Smearing bounds for an electron gas in three bands

Point charges Z fill space on a rigid background of charge density −3/(4πr_s³), with Coulomb forces, in Hartree units. We bound the ground-state energy per particle, ε, at r_s = 0.3, 1.5, 15 and 30.

Species | Fixed share | Z | Principal masses | Statistics
A | 0.6 | 1 | 1 | Fermi, four flavours
B | 0.1 | 1 | 3 | Fermi, six flavours
C | 0.3 | 1 | 4, 4, 80 | Fermi, twelve flavours

Bounds are rounded outwards (lower ones down, upper ones up), and each species' trial energy is rounded up. Gaps come from the printed numbers.

Following Lieb and Narnhofer, smear each charge over a radius R, with a share Q(y) of it within yR. By Newton's theorem that lowers the repulsion, and with the self-energies Z²α/R added the electrostatic energy is positive. Here α = (1 + ∫₀¹Q²/y² dy)/2. The background costs ZβR²/(2r_s³) more, with β = ∫₀¹y² dQ. The best R = r_s∛(Zα/β) bounds the potential energy by −cZ^(5/3)/r_s, where c = (3/2)∛(α²β).

(a) The density ∝ (1 + 3y)(1 − y⁵)/y has Q = (28/55)y² + (56/55)y³ − (8/55)y⁷ − (21/55)y⁸, so Q²/y² = (784/3025)y² + (3136/3025)y³ + (3136/3025)y⁴ − (448/3025)y⁷ − (2072/3025)y⁸ − (2352/3025)y⁹ + (64/3025)y¹² + (336/3025)y¹³ + (441/3025)y¹⁴. Then 2α = 1 + 784/9075 + 784/3025 + 3136/15125 − 56/3025 − 2072/27225 − 1176/15125 + 64/39325 + 24/3025 + 147/15125 = 2477144/1769625, and β = 14/55 + 168/275 − 56/495 − 84/275 = 1106/2475. So ∛(α/β) = 1.161 and c ≤ 0.9041.

(b) The density ∝ (1 − y)³/y has Q = 10y² − 20y³ + 15y⁴ − 4y⁵, so Q²/y² = 100y² − 400y³ + 700y⁴ − 680y⁵ + 385y⁶ − 120y⁷ + 16y⁸. Then 2α = 1 + 100/3 − 100 + 140 − 340/3 + 55 − 15 + 16/9 = 25/9, and β = 5 − 12 + 10 − 20/7 = 1/7. So ∛(α/β) = 2.134 and c ≤ 0.9762.

(c) The density ∝ (1 + y³)/y² has Q = (4/5)y + (1/5)y⁴, so Q²/y² = 16/25 + (8/25)y³ + (1/25)y⁶. Then 2α = 1 + 16/25 + 2/25 + 1/175 = 302/175, and β = 4/15 + 2/15 = 2/5. So ∛(α/β) = 1.292 and c ≤ 1.0017.

The uniform ball has α = β = 3/5 and c = 9/10, the best of these. Ideal Fermi seas, with the masses' geometric mean, bound the kinetic energy by (0.6 × 0.49517 + 0.1 × 0.038148 + 0.3 × 0.013812)/r_s² = 0.30506/r_s². From above, fermions take the best of a Fermi sea, a polarized one and a polarized determinant of Gaussians on a bcc lattice. The species are either mixed but independent, or apart in neutral domains, and the table has each one's energy per particle.

r_s | 0.3 | 1.5 | 15 | 30
ε ≥, (a) | 0.375 | −0.4672 | −0.05892 | −0.02980
ε ≥, (b) | 0.135 | −0.5153 | −0.06373 | −0.03221
ε ≥, (c) | 0.050 | −0.5323 | −0.06543 | −0.03306
ε ≥, uniform balls | 0.389 | −0.4645 | −0.05865 | −0.02967
A mixed | 4.480 (sea) | 0.0157 (sea) | −0.03044 (crystal) | −0.01810 (crystal)
B mixed | −0.067 (sea) | −0.1293 (crystal) | −0.02300 (crystal) | −0.01219 (crystal)
C mixed | −0.317 (sea) | −0.2156 (crystal) | −0.03413 (crystal) | −0.01792 (crystal)
ε ≤, mixed | 2.587 | −0.0681 | −0.03080 | −0.01745
A apart | 6.523 (sea) | 0.0670 (sea) | −0.03405 (crystal) | −0.02074 (crystal)
B apart | 0.909 (sea) | −0.1330 (sea) | −0.04482 (crystal) | −0.02459 (crystal)
C apart | −0.361 (sea) | −0.2617 (crystal) | −0.04905 (crystal) | −0.02608 (crystal)
ε ≤, apart | 3.897 | −0.0516 | −0.03962 | −0.02272
best gap/(0.9/r_s) | 73% | 66% | 32% | 23%